The three lowest ¹D° levels of O⁶⁺, with all forces screened at κ = 0.1

Two electrons move in continuous space around a fixed nucleus of charge 8. In atomic units,
H = p₁²/2 + p₂²/2 − 8exp(−0.1r₁)/r₁ − 8exp(−0.1r₂)/r₂ + exp(−0.1r₁₂)/r₁₂.
The ¹D° sector has L = 2, odd parity and symmetry in the positions of 1 and 2. It has no s orbitals, so its continuum starts at E∞, the screened 2p energy of O⁷⁺. Enclose its lowest levels E₁ ≤ E₂ ≤ E₃, relative to the binding energies Bₖ = E∞ − Eₖ, taking the bound on E₄ from a homotopy.

Bounds and the final ranges are rounded outwards (lower ends down, upper ends up), but Ritz values along the path to the nearest. Gaps, shortfalls and margins come from the printed numbers, unless stated otherwise.

The start. Dropping exp(−0.1r₁₂)/r₁₂ leaves H(0), two electrons in −8exp(−0.1r)/r. Counting nodes in interval arithmetic gives −7.224409535 ≤ E∞ ≤ −7.224409534. Every other orbital with l ≥ 1 lies above −2.9, and twice that exceeds E∞, so below E∞ one electron stays in 2p. Screening raises a level by between 0 and 0.8:
orbital | Coulomb | screened ≥ | Coulomb + 0.8
3d | −3.55556 | −2.80575 | −2.75556
4d | −2.00000 | −1.29630 | −1.20000
5d | −1.28000 | −0.63084 | −0.48000
6d | −0.88889 | −0.30048 | −0.08889
7d | −0.65306 | −0.12958 | 0.14694
8d | −0.50000 | −0.04383 | 0.30000
Adding E∞, the lowest ¹D° levels of H(0) are at least −10.0302 (2p3d), −8.5208 (2p4d), −7.8553 (2p5d), −7.5249 (2p6d), −7.3540 (2p7d) and −7.2683 (2p8d).

The homotopy. H(t) = H(0) + t exp(−0.1r₁₂)/r₁₂ increases with t, so a lower bound on a level holds for all later t. Each step picks a t at which level j is still under the known bound ρ on level j + 1, and bounds level j by Temple's inequality, Eⱼ ≥ ⟨H⟩ − σ²/(ρ − ⟨H⟩), for a function of 138 terms with variance σ². It starts from H(0)'s level 5, and rounds each bound down:
t | known | ⟨H(t)⟩ | σ² | new
1 | E₅ ≥ −7.354 | −7.42070 | 2.40e-6 | E₄ ≥ −7.4208
So the index falls from 5 to 4, and that level's Ritz value at t = 1 is −7.4207.

The lowest Ritz values along the path, in the homotopy's space of 138 terms:
t | E₁ | E₂ | E₃ | E₄
0 | −10.0301 | −8.5207 | −7.8552 | −7.5249
0.25 | −9.8693 | −8.4343 | −7.8063 | −7.4969
0.5 | −9.7116 | −8.3504 | −7.7592 | −7.4702
0.75 | −9.5571 | −8.2690 | −7.7140 | −7.4448
1 | −9.4058 | −8.1902 | −7.6705 | −7.4207

Temple and Lehmann. Take the bound on E₄ as ρ = −7.4208. No level lies between E₃ and ρ, so (H − E₃)(H + 7.4208) ≥ 0. Any ψ with ⟨H⟩ < −7.4208 and variance σ² then gives E₃ ≥ ⟨H⟩ − σ²/(−7.4208 − ⟨H⟩). Temple's bound uses the third Rayleigh–Ritz function, and Lehmann's the function that maximizes the right-hand side, among
ψ = [Aw₂P(Ω) + Aw₁P(Ω − 2)] exp(−4r₁ − 1.4r₂) + Aw₂P(Ω − 2) exp(−6r₁ − 6r₂) + (1 ↔ 2),
where wⱼ = xⱼ + iyⱼ, A = w₁z₂ − z₁w₂, and each P(n) is any polynomial of degree n in r₁, r₂, r₁₂ (absent for n < 0). The table gives the Ritz upper bound, that function's variance, the two lower bounds, and the gap from Lehmann to Ritz.
Ω | terms | Ritz | σ² | Temple | Lehmann | gap/B₃ | seconds
1 | 4 | −3.34 | 10.6 | – | – | – | 0.1
2 | 12 | −7.667 | 0.00943 | −7.706 | −7.701 | 0.076 | 0.4
3 | 28 | −7.669 | 0.00826 | −7.703 | −7.681 | 0.027 | 0.8
4 | 55 | −7.6704 | 5.75e-4 | −7.6728 | −7.6719 | 0.0034 | 1
5 | 96 | −7.6704997 | 9.76e-5 | −7.67090 | −7.67069 | 4.3e-4 | 3
6 | 154 | −7.6705031 | 9.215e-6 | −7.670541 | −7.670522 | 4.2e-5 | 6
Up to Ω = 1 the Ritz value exceeds −7.4208, so no lower bound is given. Interval arithmetic certifies −7.670522 ≤ E₃ ≤ −7.6705031, and the upper bound gives the scale B₃ ≈ 0.4461.

A certificate of 10 terms:
ψ = (1 − r₂ + 0.034r₁₂ + 0.23r₂² − 0.027r₂r₁₂ − 0.0061r₂³ + 0.0046r₂²r₁₂) Aw₂ exp(−4r₁ − 1.4r₂) + (−0.024 + 0.0083r₂) Aw₁ exp(−4r₁ − 1.4r₂) + (0.54r₁₂) Aw₂ exp(−6r₁ − 6r₂) + (1 ↔ 2)
has ⟨H⟩ ≈ −7.6682 and σ² ≈ 0.00381. Subtracting 0.00381/0.2474 gives E₃ ≥ −7.684, which is 0.030 B₃ short of the upper bound. Refitting without each term in turn, with unrounded coefficients, multiplies the shortfall by 8.7, 5.9, 1.4, 2.9, 1.5, 1.1, 1.6, 1.5, 1.3, 1.3.

What mattered for E₃. With the space at Ω = 5 restricted in one way at a time, the unrounded bounds lie this far from the unrounded Ritz value at Ω = 6, in units of B₃:
restriction | terms | Ritz above | Lehmann below
full space | 96 | 7.5e-6 | 4.2e-4
without exp(−6r₁ − 6r₂) | 76 | 4.2e-5 | 0.0021
no r₁₂ in P | 41 | 4.8e-4 | 0.016
even powers of r₁₂ in P | 60 | 8.6e-5 | 0.0072
P linear in r₁₂ | 68 | 1.1e-5 | 8.1e-4
P quadratic in r₁₂ | 84 | 7.6e-6 | 4.4e-4
only the factor Aw₂ | 76 | 1.9e-5 | 8.4e-4

Level 2. The lower bound on E₃, rounded down, now serves as ρ = −7.671, with
ψ = [Aw₂P(Ω) + Aw₁P(Ω − 2)] exp(−4r₁ − 2.3r₂) + Aw₂P(Ω − 2) exp(−6r₁ − 6r₂) + (1 ↔ 2).
Ω | terms | Ritz | σ² | Temple | Lehmann | gap/B₂ | seconds
1 | 4 | −7.934 | 0.539 | −10.0 | −9.5 | 1.6 | 0.1
2 | 12 | −8.162 | 0.134 | −8.44 | −8.230 | 0.070 | 0.5
3 | 28 | −8.1879 | 0.0187 | −8.225 | −8.1917 | 0.0039 | 0.7
4 | 55 | −8.19010 | 0.00182 | −8.1937 | −8.19036 | 2.7e-4 | 2
5 | 96 | −8.190240 | 1.09e-4 | −8.19045 | −8.190253 | 1.3e-5 | 3
6 | 154 | −8.19024655 | 6.00e-6 | −8.190259 | −8.19024738 | 8.6e-7 | 7
At Ω = 2, by the unrounded values, Lehmann gives up about 0.016 in ⟨H⟩ to cut σ² from 0.134 to 0.0393. So −8.19024738 ≤ E₂ ≤ −8.19024655, and the upper bound gives the scale B₂ ≈ 0.9658.

A certificate of 9 terms:
ψ = (1 − 0.337r₂ + 0.0639r₁₂ − 0.089r₁r₂ + 0.0973r₁r₁₂ − 0.0171r₁₂² − 0.117r₂³ + 0.0498r₁r₂² − 0.0532r₁r₂r₁₂) Aw₂ exp(−4r₁ − 2.3r₂) + (1 ↔ 2)
has ⟨H⟩ ≈ −8.17741 and σ² ≈ 0.00951. Subtracting 0.00951/0.50641 gives E₂ ≥ −8.1962, which is 0.0062 B₂ short of the upper bound. Refitted without each term in turn, the shortfall grows by factors of 57, 8.6, 1.8, 1.6, 1.9, 1.6, 160, 1.6, 1.8.

Uncertified moments of three trial functions for E₂, where a cusp is the mean logarithmic slope of ψ/A at contact:
function | Ritz, Ω = 2 | Lehmann, Ω = 2 | Ritz, Ω = 6
⟨r₁⟩ = ⟨r₂⟩ | 1.656 | 1.574 | 1.813
⟨r₁₂⟩ | 2.789 | 2.637 | 3.092
⟨1/r₁₂⟩ | 0.4342 | 0.4697 | 0.3962
cusp in r₁ (Kato's value: −4) | −4.067 | −4.005 | −4.000

Level 1. The lower bound on E₂, rounded down, now serves as ρ = −8.2, with
ψ = [Aw₂P(Ω) + Aw₁P(Ω − 2)] exp(−4r₁ − 3r₂) + Aw₂P(Ω − 2) exp(−6r₁ − 6r₂) + (1 ↔ 2).
Ω | terms | Ritz | σ² | Temple | Lehmann | gap/B₁ | seconds
0 | 1 | −9.25 | 0.490 | −9.72 | −9.72 | 0.22 | 0.09
1 | 4 | −9.393 | 0.0659 | −9.449 | −9.418 | 0.011 | 0.2
2 | 12 | −9.40530 | 0.00542 | −9.4098 | −9.40628 | 4.5e-4 | 0.6
3 | 28 | −9.405748 | 2.98e-4 | −9.40600 | −9.405811 | 2.9e-5 | 1
4 | 55 | −9.4057620 | 1.33e-5 | −9.405774 | −9.4057692 | 3.3e-6 | 2
5 | 96 | −9.4057623 | 1.70e-6 | −9.4057638 | −9.4057635 | 5.5e-7 | 4
So −9.4057635 ≤ E₁ ≤ −9.4057623, and the upper bound gives the scale B₁ ≈ 2.181.

A certificate of 8 terms:
ψ = (1 + 0.49r₂ + 0.17r₁₂ + 0.04r₁² − 0.027r₁₂² + 0.13r₂³ − 0.055r₁r₂² + 0.05r₁r₂r₁₂) Aw₂ exp(−4r₁ − 3r₂) + (1 ↔ 2)
has ⟨H⟩ ≈ −9.405493 and σ² ≈ 0.001187. Subtracting 0.001187/1.205493 gives E₁ ≥ −9.40648, which is 3.3e-4 B₁ short of the upper bound. Refitted without each term in turn, the shortfall grows by factors of 240, 52, 9.7, 1.9, 1.9, 16, 2.3, 2.1.

Where the slack in E₁ is. By quadrature, each range of the larger distance holds these shares of the Ritz function's probability and variance:
max(r₁, r₂) | probability at Ω = 4 | σ² at Ω = 2 | σ² at Ω = 4
below 0.2 | < 0.1% | 2.8% | 4.1%
0.2 to 0.6 | 1.6% | 42.0% | 21.1%
0.6 to 2 | 83.1% | 41.2% | 62.9%
2 to 4 | 15.3% | 13.2% | 10.1%
above 4 | < 0.1% | 0.8% | 1.8%

What the starting level buys:
start at t = 0 | steps in t | E₄ ≥ | margin over E₃'s upper bound, in B₃
E₄ ≥ −7.5249 | none | −7.5249 | 0.33
E₅ ≥ −7.354 | 1 | −7.4208 | 0.56
E₆ ≥ −7.2683 | 1, 1 | −7.4208 | 0.56

What follows. One unit of energy is about 27.211 eV, and the approximate values come from the lower ends. The last 2 columns show how far each lower bound falls short of the best upper one, divided by that level's scale.
k | Bₖ | ≈ Bₖ in eV | H(0) | Lehmann
1 | 2.1813527 to 2.1813540 | 59.4 | 0.29 | 5.5e-7
2 | 0.96583701 to 0.96583785 | 26.3 | 0.34 | 8.6e-7
3 | 0.4460935 to 0.4461125 | 12.1 | 0.41 | 4.2e-5
The fourth ¹D° level is bound by at most 0.20.